Four neutrons in the 1g9/2 shell with pairing and a quadrupole force: bounds on the lowest I = 0 level

Four neutrons occupy one j = 9/2 orbit, a finite basis of 10 states, as in the simplest model of ²¹²Pb on a ²⁰⁸Pb core. In MeV,
H = −3 n₀ − 0.65 n₂ − 0.02 n₄ + 0.48 n₆ + 0.18 n₈,
where n_J counts the pairs of angular momentum J = 0, 2, …, 8. The pair energies are those of a quadrupole–quadrupole attraction, rounded, with a further 2 MeV of attraction for J = 0. Bound E, the lowest of the two levels with total spin I = 0.

Bounds are rounded outwards (lower ones down, upper ones up), and the certificate's collected terms down. Gaps and percentages come from the printed numbers.

⟨H⟩ depends only on the mean n_J ≥ 0, so minimizing it under any conditions that every state obeys bounds E from below. There are 4·3/2 = 6 pairs, so E ≥ 6·(−3) = −18. Written as a sum over pairs, I² fixes X = 6 n₂ + 20 n₄ + 42 n₆ + 72 n₈ at I(I + 1) + 4·2·j(j + 1) = 198. These sum rules give −9.26, at n₀ = 13/4 and n₈ = 11/4.

The square of the rank-k multipole operator (k = 2, …, 9) can't be negative. Recoupled into pairs, it is G_k = 4 + 2 Σ R_k(J) n_J ≥ 0, with R_k(J) = −10{9/2 9/2 J; 9/2 9/2 k} (a 6j symbol). With v particles unpaired (the seniority), the quasi-spin Casimir gives n₀ = (4 − v)(8 − v)/20. The levels divide into 1 with v = 0 and 1 with v = 4, so n₀ ≤ 8/5.

Of these 9 inequalities the minimum violates five. Each step imposes the violated one that raises the bound most. Only the closest runners-up are named, and bounds come from the unrounded minima.
1. G₉ = 4 − (4862 n₀ + 2652 n₂ + 612 n₄ + 51 n₆ + n₈)/2431 is −2.50 there. Imposing G₉ ≥ 0 gives E ≥ −4.86, at n₀ ≈ 1.7356, n₄ ≈ 2.0968 and n₈ ≈ 2.1675. In its place, G₃ (which was −5.2) would give −4.95, n₀ ≤ 8/5 would give −5.51 and G₅ (which was −3.8) would give −6.02.
2. G₅ = 4 − (858 n₀ − 247 n₂ − 17 n₄ + 104 n₆ + 204 n₈)/429 is −0.419 there. Imposing G₅ ≥ 0 gives E ≥ −4.64, at n₀ = 8/5, n₂ = 9/31, n₄ ≈ 1.916 and n₈ = 68/31. In its place, G₇ (which was −0.64) would give −4.64 and n₀ ≤ 8/5 would give −4.64.
Now all 9 hold. For a certificate, subtract the conditions with rounded multipliers, collect terms, and give all 6 pairs the lowest coefficient:
H ≥ H − 1.025 G₉ − 0.5406 G₅ − 0.004246 (X − 198)
≥ −5.422 + 0.131 n₀ + 0.131 n₂ + 0.131 n₄ + 0.454 n₆ + 0.131 n₈
≥ −5.422 + 6·0.131 ≥ −4.64.
Leaving out one group at a time, the linear program falls to −5.51 without the odd-rank G_k, and can spare seniority or the even-rank G_k.

Trial states in this sector bound E from above. The one of seniority 0, with n_J ≈ 1.60, 0.50, 0.90, 1.30, 1.70, gives E ≤ −4.21. One of greatest G₂, with n_J ≈ 1.50, 0.33, 1.73, 0.47, 1.97, gives E ≤ −4.17. The best I = 0 vector in 18 determinants (7 ms), with n_J ≈ 1.58, 0.43, 1.26, 0.89, 1.85, gives E ≤ −4.2837. The best vector's excess of 0.3563 MeV over −4.64 comes from the certificate's terms (multiplier times value in the unrounded state), led by 0.323·0.887 for n₆ (80%), 1.025·0.0387 for G₉ (11%) and 0.5406·0.0422 for G₅ (6%). The other 3% is rounding.

For O of the form a†a†a† (T1) or a†a†a (T2), the three-body terms of O†O + OO† ≥ 0 cancel, which leaves 22 matrix conditions on the n_J, of size ≤ 5. Step 2 violates eleven, above all T2 at rank 3/2. That one implies −70 n₀ + 3 n₂ + 122 n₄ + 205 n₆ − 99 n₈ ≥ 0, where step 2 has −95, and this cut alone gives −4.43. With all 22, a minimum (uncertified) has n_J ≈ 1.58, 0.42, 1.27, 0.87, 1.85.
conditions | E ≥ | gap | time
sum rules | −9.26 | 107% | <1 ms
linear program | −4.64 | 7.6% | <1 ms
+ T1 | −4.55 | 5.7% | 20 ms
+ T2 | −4.2882 | 0.096% | 50 ms
Gaps to the upper bound are shares of the 4.6664 MeV of binding below 0.3827, the mean energy of all states. So −4.2882 ≤ E ≤ −4.2837 MeV, with the lower bound from the T2 row, whose own certificate isn't printed.

Nearby spins have these numbers of levels, two lower bounds and upper bound.
I | levels | linear program | + T1, T2 | E ≤
0 | 2 | −4.64 | −4.29 | −4.28
2 | 2 | −2.66 | −2.22 | −2.02
3 | 1 | −1.45 | −0.86 | 1.12
4 | 3 | −2.47 | −2.05 | −0.94
5 | 1 | −1.20 | −0.67 | 0.49
6 | 3 | −2.17 | −1.69 | −1.09
7 | 1 | −0.84 | −0.25 | 0.29
8 | 2 | −1.75 | −1.20 | −0.97
The ground state lies at or below −4.28. Run on all 11 possible spins, listed or not, the linear program proves that it has I = 0, the least bound among the rest being −2.66 at I = 2.